Nucleation of superconductivity in a film in a uniform magnetic field

The linearized Ginzburg–Landau operator H = −∂²/∂x² + (−i∂/∂y − A(x))² + V(x) acts in the continuum strip, with ∂ψ/∂x = 0 at x = 0 and ∂ψ/∂x = 0 at x = 1.5. The field B = A′ is 2 for 0 < x < 0.5 and 2 for 0.5 < x < 1.5, and A(0) = 0. V is 0.5 for 0 < x < 0.5, and otherwise 0. Enclose E, the bottom of the spectrum.

Bounds are rounded outwards (lower ones down, upper ones up), and the least values of G and the parabolas' minima are rounded down. Gaps come from the printed numbers.

Here A = 2x and 2x in turn. For ψ = e^(iky)f(x), the potential for f is (A − k)² + V, with lowest level E(k).

From above, take f = 21 + 8x − 4x² on 0 < x < 1.5.
x | ∫f² | ∫f′² | ∫Af² | ∫A²f²
0 to 0.5 | 3859/15 | 56/3 | 8057/60 | 9587/105
0.5 to 1.5 | 9128/15 | 16/3 | 18256/15 | 276424/105
The best k is ⟨A⟩ ≈ 1.5608, with energy 0.0277 + 3.1461 − 2.4361 + 0.1486 (the last from V), so E ≤ 0.887.

At k = 1.6, for any continuous F, expanding ∫(f′ + Ff)² ≥ 0 bounds E(k) by the least of G = F′ − F² + (A − 1.6)² + V.
x | F | G | least
0 to 0.25 | −1.16x | 1.9 − 6.4x + 2.6544x² | 0.465
0.25 to 0.5 | −0.23 − 0.24x | 2.7671 − 6.5104x + 3.9424x² | 0.497
0.5 to 0.75 | −0.61 + 0.52x | 2.7079 − 5.7656x + 3.7296x² | 0.481
0.75 to 1 | −0.61 + 0.52x | 2.7079 − 5.7656x + 3.7296x² | 0.479
1 to 1.25 | −0.41 + 0.32x | 2.7119 − 6.1376x + 3.8976x² | 0.471
1.25 to 1.5 | 0.39 − 0.32x | 2.0879 − 6.1504x + 3.8976x² | 0.489
The boundary terms have the right sign, as F(0) = 0 ≥ 0 and F(1.5) = −0.09 ≤ 0, so E(1.6) ≥ 0.465, against an uncertified estimate of 0.870.

A ranges from 0 to 3, and beyond those k the potential only rises. In between, E(k) − k² is a minimum of functions linear in k, so it's concave and lies above its chords. Fine step potentials bound E(k) at each node:
k | E(k) ≥ | parabola below E back to the last node (rounded) | its minimum
0 | 2.199 | – | –
1.2 | 0.955 | k² − 2.2367k + 2.1990 | 0.948 at 1.12
1.5 | 0.877 | k² − 2.9600k + 3.0670 | 0.876 at 1.48
1.62 | 0.869 | k² − 3.1867k + 3.4070 | 0.868 at 1.59
1.7 | 0.870 | k² − 3.3075k + 3.6028 | 0.867 at 1.654
1.9 | 0.901 | k² − 3.4450k + 3.8365 | 0.869 at 1.72
3 | 1.914 | k² − 3.9791k + 4.8513 | 0.892 at 1.99
The weakest stretch, 1.62 to 1.7, gives E ≥ 0.867.

Finite elements at k = 1.64 give E ≤ 0.86921. Adding nodes where the bound is weakest, with each E(k) bounded to five places:
nodes | weakest k | lower | gap/max abs(B) | seconds
2 | 1.55 | −0.2 | 0.53 | 0.03
4 | 1.19 | 0.782 | 0.044 | 0.06
7 | 1.65 | 0.86826 | 4.8e-4 | 0.09
9 | 1.64 | 0.86890 | 1.6e-4 | 0.1
With 9 nodes, the parabolas stay above the unrounded upper bound outside [1.62, 1.7], so any minimizing k lies there.

At k = 1.64, ⟨x⟩ ≈ 0.82, ⟨(A − k)²⟩ ≈ 0.681 and E″ ≈ 0.92, and the regions hold 0.2549 and 0.7451 of the state (uncertified). The commutator bound H ≥ B + V ≥ 2 is false here, as it omits a boundary term.